Is there a gap in a qubit chain with the moves 001 ↔ 010 and 011 ↔ 101?

Each site of an infinite chain has the states |0⟩, |1⟩, and H = Σhᵢ, where hᵢ acts on 3 consecutive sites as P₁ + P₂ + P₃, with orthogonal projectors on
P₁: |001⟩ − 2|010⟩
P₂: 3|011⟩ − |101⟩
P₃: the span of |100⟩, |110⟩, |111⟩
Bound Δ, the infimum of the positive spectrum over all finite defects and domain walls between zero-energy states.

All bounds are rounded outwards (lower ones down, upper ones up). The percentage width comes from the printed bounds, as does the percentage after “at least”, which is rounded down.

The moves conserve the count N(1). Up to period 3, the repeating pattern on which no term acts is 0.

Upper bounds. H maps a finite defect in such patterns only to other shapes and positions of it, and any positive level among these is at least Δ (z is the Bloch phase per step, tried at ±1). A search of hundreds of defects for low levels gave this example:
- …000 1 000… only hops, in steps of 1. On it 5H = 10 − 2z − 2z⁻¹. At z = 1 this is 6/5.

On 4 sites, h₁+h₂ splits the strings on which it acts into connected classes:
0001 0010 0100: [[1,−2,0], [−2,5,−2], [0,−2,9]]/5, characteristic polynomial (x − 1)(25x² − 50x + 1), eigenvalues (5 − 2√6)/5, 1, (5 + 2√6)/5
0011 0101: [[11,−7], [−7,9]]/10, characteristic polynomial 2x² − 4x + 1, eigenvalues (2 − √2)/2, (2 + √2)/2
0110 1001 1010: [[19,0,−3], [0,12,−4], [−3,−4,9]]/10, characteristic polynomial (x − 2)(50x² − 100x + 41), eigenvalues (10 − 3√2)/10, (10 + 3√2)/10, 2
0111 1011 1101: [[19,−3,0], [−3,10,−3], [0,−3,11]]/10, eigenvalues 7/10, 13/10, 2
1000: 1
1100 (and 2 more with this spectrum): 2

On 5 sites, h₁+h₂+h₃ has these lowest classes:
00001 00010 00100 01000: [[1,−2,0,0], [−2,5,−2,0], [0,−2,10,−2], [0,0,−2,9]]/5, characteristic polynomial (x − 1)(25x³ − 100x² + 97x − 2), eigenvalues 0.0211, 1, 1.59, 2.39
00011 00101 00110 01001 01010: [[11,−7,0,0,0], [−7,11,0,−4,0], [0,0,21,0,−7], [0,−4,0,20,−4], [0,0,−7,−4,17]]/10, characteristic polynomial 625x⁵ − 5000x⁴ + 14900x³ − 20225x² + 12016x − 2282, eigenvalues 0.345, 1.06, 1.66, 2.20, …
00111 01011 01101 10011 10101: [[21,−7,0,0,0], [−7,18,−3,0,0], [0,−3,20,0,−3], [0,0,0,21,−7], [0,0,−3,−7,10]]/10, eigenvalues 0.603, 1.18, 2.03, 2.47, …
01100 10001 10010 10100: [[29,0,0,−3], [0,12,−4,0], [0,−4,20,−4], [−3,0,−4,19]]/10, characteristic polynomial 250x⁴ − 2000x³ + 5715x² − 6860x + 2896, eigenvalues 1.00, 1.62, 2.38, 3.00
01110 10110 11001 11010: [[29,−3,0,0], [−3,20,0,−3], [0,0,22,−4], [0,−3,−4,19]]/10, characteristic polynomial (x − 2)(x − 3)(100x² − 400x + 373), eigenvalues (20 − 3√3)/10, 2, (20 + 3√3)/10, 3
10000: 1

A short certificate, checked exactly, is M = 0.92{h₁,h₂} + 0.08{h₂,h₃} + {h₁,h₃} + ΣᵢΣ_P aᵢ(P) Pᵢ ≥ 0, where h = ΣP:
projector | a₁, a₂, a₃ | 1 − Σa
P₁ | −0.46, 0.44, 0.01 | 1.01
P₂ | −1.35, 1, 0.34 | 1.01
P₃ | 0.01, −0.22, 0.2 | 1.01
The anticommutators have total weight 1 at each distance up to 2, as in H², and farther terms commute and have products ≥ 0. So the translates of M add up to at most H² − 1.01H, and Δ ≥ 1.01.

Lower bounds. Let εₘ be the least nonzero level of m consecutive terms with open ends. Terms more than 2 apart commute, so their products are ≥ 0, and ‖h‖ ≤ 1. Squaring the block and adding its translates, as Knabe did, then gives Δ ≥ (mεₘ − 2²)/(m − 2), which no length below makes positive. More flexibly, a semidefinite program makes Σᵢⱼhᵢhⱼ/(m − |i − j|) − γΣhᵢ/m + Y⊗1 − 1⊗Y ≥ 0 on the block, where Y acts on the excited states of m − 1 terms, within each class of strings that they connect. Over all translates Y cancels and only distant products are missing, so H² ≥ γH and Δ ≥ γ.
m | largest matrix | εₘ ≥ | in the class of | unknowns in Y | γ | seconds
3 | 5 | 0.0210 | 00001 | 25 | 1.19999 | 0.04
4 | 9 | 0.0211 | 000001 | – | not run | <0.01
5 | 14 | 0.0211 | 0000001 | – | not run | 0.01
6 | 28 | 0.0211 | 00000001 | – | not run | 0.02
7 | 48 | 0.0211 | 000000001 | – | not run | 0.03
8 | 90 | 0.0211 | 0000000001 | – | not run | 0.05
9 | 165 | 0.0211 | 00000000001 | – | not run | 0.1

What mattered at m = 3. Each version of that inequality is limited by a worst block state (uncertified), whose products at distance 0, 1, … add up to about the best γ, in units of its energy. With Y = 0 it has 1, 57, 42% of its energy on successive terms, whereas Y forces equal shares.
version | % of its energy in the leading parts of h | products by distance | γ
Y = 0 | P₁: 64, P₃: 36 | 1.000, −1.504, 0.124 | none
full | P₃: 83, P₁: 17 | 1.000, 0.533, −0.333 | 1.19999

So 1.19999 ≤ Δ ≤ 6/5, a width of under 0.001% of the upper bound. The level ε₉ ≤ 0.0212, with ≈0, ≈0, ≈0, ≈0, ≈0, <1, 2, 54, 44% of its energy on successive terms, lies at least 98% below Δ: the ends put it inside the bulk gap.